Two-dimensional H⁻ in a cavity of radius 8, odd under reflection: a lower bound from the local energy, built term by term

Electrons 1 and 2 move in the xy plane around a fixed nucleus of charge 1. Their distances from it are a and b, and from each other u, and ∇ acts on the coordinates of both. A hard wall confines them to a ≤ 8 and b ≤ 8. E is the lowest level with orbital angular momentum 0 whose spatial wave function is odd under y → −y. In atomic units
  H = −∇²/2 + V, with V = −1/a − 1/b + 1/u.
A large variational calculation gives E ≈ −0.183278 (computed). The task is to prove a lower bound without a basis set.

Use Hylleraas's coordinates s = a + b, t = a − b and u. Let p = ab, and let c = (a² + b² − u²)/(2ab) be the cosine of the angle at the nucleus. So V = 1/u − s/p, and the configurations are |t| ≤ u ≤ s, with a ≤ 8 and b ≤ 8. The Cartesian coordinates x₁, y₁, x₂, y₂ are measured from the nucleus. The lowest state is unique and has no nodes beyond those that its symmetry forces, so it is χ times a function of s, t and u that is even in t, where χ = x₁y₂ − y₁x₂. As ∇²χ = 0, ∇²(χf) = χΔf, where Δf = ∇²f + 2∇χ·∇f/χ. Then
  |∇s|² = 2, |∇t|² = 2, |∇u|² = 2, ∇s·∇t = 0, ∇s·∇u = s(1 − c)/u, ∇t·∇u = t(1 + c)/u, Δs = 3s/p, Δt = −3t/p, Δu = 6/u.

The local energy of φ = χ exp(−S) is
  W = Hφ/φ = V + ΔS/2 − |∇S|²/2.
For any state ψ of this form, integration by parts gives ⟨ψ|H − W|ψ⟩ = ∫|∇ψ − ψ∇φ/φ|²/2 ≥ 0, so E ≥ inf W (Barta's inequality). Here S must be finite inside the region. It may have cusps, but no kink across a surface, which would add a delta function to W. W is concave in the coefficients of S, so optimizing them is a convex problem with one constraint for each configuration, and only a few constraints are active. Adding a multiple of f to S changes W at the rate Δf/2 − ∇S·∇f. It can raise the best bound by at most its coefficient times the sum of these rates, weighted by the active constraints' Lagrange multipliers. Limits are for ε → 0⁺. Where W diverges, the constraint is that its leading coefficient is not negative, and the rates are those of that coefficient. The rates use the printed coefficients. Multipliers and optimized values are only computed. The multipliers add up to 1, apart from those where W diverges, and negligible ones are left out. “Proved” means that W ≥ the bound, with its denominators cleared, was verified rigorously for all configurations by Bernstein subdivision. Proved bounds are rounded down, and the gaps and their percentages come from the bounds and E as printed.

Start with S = αs + βu + γ(ln(64 − a²) + ln(64 − b²)), for which
  W = (3β + 1)/u − β² + (3α − 2)s/(2p) − 4γ/(64 − a²) − 2γa²/(64 − a²)² − 4γ/(64 − b²) − 2γb²/(64 − b²)² − (α − γa/(64 − a²) − γb/(64 − b²))² − (γb/(64 − b²) − γa/(64 − a²))² − βs(1 − c)(α − γa/(64 − a²) − γb/(64 − b²))/u − βt(1 + c)(γb/(64 − b²) − γa/(64 − a²))/u.
With γ = −0.08, β = −0.07 and α = 0.67, E ≥ −0.311 is proved, which leaves a gap of 0.13 to the computed E.
At the optimum, the active constraints are:
  (1) s = 7.6, t = 6.07, u = 6.07 (in line on the same side of the nucleus): multiplier 0.53
  (2) s = 13, t = 0, u = 10 (101° apart as seen from the nucleus): multiplier 0.47
Constraint (2) lies on t = 0, where
  W = −β²(s² − u²)/s² + 2(3α − 2)/s + (3β + 1)/u − 32γ/(256 − s²) − 16γs²/(256 − s²)² − (α + βu/s − 4γs/(256 − s²))².

Each new term comes from a scan of simple ones, with constants sized from the variational wave function. Every candidate in turn is added, with all the coefficients roughly optimized, and one is picked by how much of the gap it closes, with a penalty for a long Δf. The other candidates shown are sampled afterwards, favouring those that gain, but leaving out any that beat it or nearly tie. Pairs of the candidates shown are tried too, though some may be skipped. A pair is kept only if it looks clearly better than those tried that include the term picked and have no tiny coefficient. The search also tries dropping a term that it added earlier, or changing any constant in it. These tries are reported only when they are adopted.

Round 1. About 100 candidates are tried for a term δf, including these:
  f = t²/u, Δf = −2t²(3 + 2c)/u³ + 4/u − 6t²/(up).
  f = st²/(s² + t²), Δf = 4s(s⁴ − 13s²t² + 6t⁴)/((s² + t²)²(s² − t²)).
  f = u²/(20 + s)³, Δf = 16/(20 + s)³ − 12s(1 − c)/(20 + s)⁴ − 9su²/(p(20 + s)⁴) + 24u²/(20 + s)⁵.
  f = a³ + b³, Δf = 15s.
  f = u²/(20 + u), Δf = 16/(20 + u) − 14u/(20 + u)² + 4u²/(20 + u)³.
With all the coefficients optimized again:
  f | rates at (1), (2) | weighted sum | best δ | bound
  t²/u | −3.9, 0.2 | −2.0 | −0.053 | −0.231
  st²/(s² + t²) | −1.1, 0.15 | −0.51 | −0.14 | −0.257
  u²/(20 + s)³ | 0.00031, −0.00014 | 0.000099 | 85 | −0.300
  a³ + b³ | −37, −71 | −53 | −0.0036 | −0.254
  u²/(20 + u) | 0.28, −0.34 | −0.011 | no gain (meaning under about 1% of what is left to gain)
Keep t²/u, so that S = αs + βu + γ(ln(64 − a²) + ln(64 − b²)) + δt²/u.
With δ = −0.053, γ = −0.2, β = −0.1 and α = 0.57, E ≥ −0.234 is proved, which leaves a gap of 0.051.
At the optimum, the active constraints are:
  (1) s = 11.8, t = 0, u = 7.3 (76° apart as seen from the nucleus): multiplier 0.68
  (2) s = 7.2, t = 4.8, u = 6.2 (94° apart as seen from the nucleus): multiplier 0.32
  (3) s = ε, t = 0, u = ε (both at the nucleus, in line on opposite sides of the nucleus): εW → 6α + 3β + 2δ − 3, multiplier 0.054

Round 2. About 100 candidates are tried for a term ηf, including these:
  f = a² + b², Δf = 16.
  f = t²u, Δf = 2t²(5 + 2c)/u + 4u − 6t²u/p.
  f = ln(10 + u²), Δf = 16/(10 + u²) − 8u²/(10 + u²)².
  f = ln(200 + s² + t²), Δf = 8(800 + 3s² + 3t²)/(200 + s² + t²)².
With all the coefficients optimized again:
  f | rates at (1), (2), (3) | weighted sum | best η | bound
  a² + b² | −5.9, 0.38, 0 | −3.9 | −0.015 | −0.205
  t²u | 14.6, −34.8, 0 | −1.2 | no gain
  ln(10 + u²) | −0.066, −0.054, 0 | −0.062 | −0.27 | −0.226
  ln(200 + s² + t²) | −0.040, −0.0012, 0 | −0.028 | −2.2 | −0.210
Keep a² + b², so that S = αs + βu + γ(ln(64 − a²) + ln(64 − b²)) + δt²/u + η(a² + b²).
With η = −0.015, δ = −0.06, γ = −0.94, β = −0.12 and α = 0.583, E ≥ −0.206 is proved, which leaves a gap of 0.023.
At the optimum, the active constraints are:
  (1) s = 6.46, t = 2.88, u = 5.06 (92° apart as seen from the nucleus): multiplier 0.92
  (2) s = 13.9, t = 0, u = 5.1 (43° apart as seen from the nucleus): multiplier 0.05
  (3) s = 2.5, t = 0, u = 2.5 (in line on opposite sides of the nucleus): multiplier 0.03
Constraint (3) lies on s = u, t = 0, where
  W = (6α + 3β + 2δ − 3)/u + 8η − 32γ/(256 − u²) − 16γu²/(256 − u²)² − (α + β + ηu − 4γu/(256 − u²))².

Round 3. About 90 candidates are tried for a term ζf, including these:
  f = ln(2 + u), Δf = 6/(u(2 + u)) − 2/(2 + u)².
  f = s²u, Δf = 2s²(5 − 2c)/u + 4u + 6s²u/p.
  f = u²/(s + u), Δf = 16/(s + u) − 4s(1 − c)/(s + u)² − 14u/(s + u)² − 3su²/(p(s + u)²) + 4su(1 − c)/(s + u)³ + 8u²/(s + u)³.
  f = ln(20 + u), Δf = 6/(u(20 + u)) − 2/(20 + u)².
With all the coefficients optimized again:
  f | rates at (1), (2), (3) | weighted sum | best ζ | bound
  ln(2 + u) | −0.021, −0.028, 0.011 | −0.020 | −0.20 | −0.2034
  s²u | 31, −250, 35 | 17 | 0.00014 | −0.2035
  u²/(s + u) | 0.018, 0.16, −0.16 | 0.020 | 0.10 | −0.2037
  ln(20 + u) | −0.0017, −0.0039, 0.010 | −0.0015 | −6.4 | −0.1974
Keep ln(20 + u), so that S = αs + βu + γ(ln(64 − a²) + ln(64 − b²)) + δt²/u + η(a² + b²) + ζ ln(20 + u).
With ζ = −6, η = −0.019, δ = −0.05, γ = −0.99, β = 0.12 and α = 0.607, E ≥ −0.1979 is proved, which leaves a gap of 0.015.
At the optimum, the active constraints are:
  (1) s = 6.62, t = 2.92, u = 4.87 (82° apart as seen from the nucleus): multiplier 0.829
  (2) s = 9.8, t = 0, u = 9.8 (in line on opposite sides of the nucleus): multiplier 0.17
  (3) s = 15.6, t = 0, u = 2 (15° apart as seen from the nucleus): multiplier 0.001
  (4) s = ε, t = 0, u = ε (both at the nucleus, in line on opposite sides of the nucleus): εW → 6α + 3β + 2δ + 3ζ/20 − 3, multiplier 0.018

Round 4. About 90 candidates are tried for a term κf, including these:
  f = u³/(5 + s)³, Δf = 30u/(5 + s)³ − 18su(1 − c)/(5 + s)⁴ − 9su³/(p(5 + s)⁴) + 24u³/(5 + s)⁵.
  f = u/(5 + s), Δf = 6/(u(5 + s)) − 2s(1 − c)/(u(5 + s)²) − 3su/(p(5 + s)²) + 4u/(5 + s)³.
  f = t²u², Δf = 8t²(3 + c) + 4u² − 6t²u²/p.
  f = u³/(2 + s)³, Δf = 30u/(2 + s)³ − 18su(1 − c)/(2 + s)⁴ − 9su³/(p(2 + s)⁴) + 24u³/(2 + s)⁵.
  f = t⁴/(2 + s)⁴, Δf = 24t²/(2 + s)⁴ − 12t⁴/(p(2 + s)⁴) − 12st⁴/(p(2 + s)⁵) + 40t⁴/(2 + s)⁶.
With all the coefficients optimized again:
  f | rates at (1), (2), (3), (4) | weighted sum | best κ | bound
  u³/(5 + s)³ | 0.017, −0.046, 0.0033, 0 | 0.0063 | 0.25 | −0.1966
  u/(5 + s) | 0.0073, −0.036, 0.070, 0.6 | 0.011 | 0.54 | −0.1953
  t²u² | 62, 190, 8, 0 | 84 | 0.000027 | −0.1955
  u³/(2 + s)³ | 0.042, −0.074, 0.0057, 0 | 0.022 | 0.093 | −0.1960
  t⁴/(2 + s)⁴ | 0.016, 0, 0, 0 | 0.013 | 0.10 | −0.1961
Keep u/(5 + s), so that S = αs + βu + γ(ln(64 − a²) + ln(64 − b²)) + δt²/u + η(a² + b²) + ζ ln(20 + u) + κu/(5 + s).
With κ = 0.5, ζ = −9, η = −0.019, δ = −0.05, γ = −0.97, β = 0.194 and α = 0.622, E ≥ −0.1959 is proved, which leaves a gap of 0.013.
At the optimum, the active constraints are:
  (1) s = 6.23, t = 2.72, u = 4.58 (82° apart as seen from the nucleus): multiplier 0.805
  (2) s = 12.7, t = 0, u = 12.7 (in line on opposite sides of the nucleus): multiplier 0.11
  (3) s = 3.4, t = 0, u = 3.4 (in line on opposite sides of the nucleus): multiplier 0.08
  (4) s = 14.9, t = 0, u = 2 (15° apart as seen from the nucleus): multiplier 0.005

Round 5. About 80 candidates are tried for a term νf, including these:
  f = t²/(200 + s²), Δf = 4/(200 + s²) − 6t²/(p(200 + s²)) − 4t²/(200 + s²)² − 6s²t²/(p(200 + s²)²) + 16s²t²/(200 + s²)³.
  f = ln(5 + t²), Δf = 4/(5 + t²) − 6t²/(p(5 + t²)) − 8t²/(5 + t²)².
  f = u³/(20 + s)², Δf = 30u/(20 + s)² − 12su(1 − c)/(20 + s)³ − 6su³/(p(20 + s)³) + 12u³/(20 + s)⁴.
  f = t²/(20 + s²), Δf = 4/(20 + s²) − 6t²/(p(20 + s²)) − 4t²/(20 + s²)² − 6s²t²/(p(20 + s²)²) + 16s²t²/(20 + s²)³.
With all the coefficients optimized again:
  f | rates at (1), (2), (3), (4) | weighted sum | best ν | bound
  t²/(200 + s²) | −0.00018, 0.0055, 0.0095, 0.0047 | 0.0012 | 0.77 | −0.1947
  ln(5 + t²) | −0.19, 0.4, 0.4, 0.4 | −0.075 | −0.0094 | −0.1949
  u³/(20 + s)² | 0.049, −0.48, 0.020, 0.024 | −0.012 | −0.28 | −0.1933
  t²/(20 + s²) | 0.0048, 0.011, 0.063, 0.0083 | 0.010 | 0.15 | −0.1945
Keep u³/(20 + s)², so that S = αs + βu + γ(ln(64 − a²) + ln(64 − b²)) + δt²/u + η(a² + b²) + ζ ln(20 + u) + κu/(5 + s) + νu³/(20 + s)².
With ν = −0.3, κ = 0.5, ζ = −17, η = −0.02, δ = −0.048, γ = −0.98, β = 0.545 and α = 0.623, E ≥ −0.1936 is proved, which leaves a gap of 0.010.
At the optimum, the active constraints are:
  (1) s = 6.29, t = 2.93, u = 4.72 (83° apart as seen from the nucleus): multiplier 0.71
  (2) s = 9.4, t = 0, u = 8.9 (142° apart as seen from the nucleus): multiplier 0.26
  (3) s = 1.4, t = 0, u = 1.4 (in line on opposite sides of the nucleus): multiplier 0.02
  (4) s = 14.9, t = 0, u = 0.9 (7° apart as seen from the nucleus): multiplier 0.01

Round 6. About 60 candidates are tried for a term τf, including these:
  f = t²u².
  f = u²/(5 + s)³, Δf = 16/(5 + s)³ − 12s(1 − c)/(5 + s)⁴ − 9su²/(p(5 + s)⁴) + 24u²/(5 + s)⁵.
  f = t⁴, Δf = 24t² − 12t⁴/p.
  f = t⁴/(5 + s)⁴, Δf = 24t²/(5 + s)⁴ − 12t⁴/(p(5 + s)⁴) − 12st⁴/(p(5 + s)⁵) + 40t⁴/(5 + s)⁶.
  f = s²t², Δf = 4s² + 4t².
  f = u²/(20 + s)³.
With all the coefficients optimized again:
  f | rates at (1), (2), (3), (4) | weighted sum | best τ | bound
  t²u² | 59, 160, 3.9, 1.6 | 84 | 0.000032 | −0.1913
  u²/(5 + s)³ | 0.0013, −0.0017, 0.0016, 0.0011 | 0.00052 | 1.2 | −0.1928
  t⁴ | 61, 0, 0, 0 | 43 | 0.000020 | −0.1925
  t⁴/(5 + s)⁴ | 0.0043, 0, 0, 0 | 0.0031 | 0.34 | −0.1923
  s²t² | 13, 180, 3.9, 440 | 61 | 0.000042 | −0.1917
  u²/(20 + s)³ | 0.000126, −0.000356, 0.000402, 0.000204 | 0.0000070 | no gain
Keep t²u², so that S = αs + βu + γ(ln(64 − a²) + ln(64 − b²)) + δt²/u + η(a² + b²) + ζ ln(20 + u) + κu/(5 + s) + νu³/(20 + s)² + τt²u².
With τ = 0.00003, ν = −0.3, κ = 0.5, ζ = −18, η = −0.0205, δ = −0.046, γ = −0.97, β = 0.5824 and α = 0.629, E ≥ −0.1916 is proved, which leaves a gap of 0.0083.

In all, S = 0.629s + 0.5824u − 0.97(ln(64 − a²) + ln(64 − b²)) − 0.046t²/u − 0.0205(a² + b²) − 18 ln(20 + u) + 0.5u/(5 + s) − 0.3u³/(20 + s)² + 0.00003t²u²
gives E ≥ −0.1916. The gap is 6.5% of the first one. Optimized, all the terms give −0.1913, and leaving out one that was added earlier would give:
  without t²/u: −0.217
  without a² + b²: −0.225
  without ln(20 + u): −0.1969
  without u/(5 + s): −0.1953
  without u³/(20 + s)²: −0.1935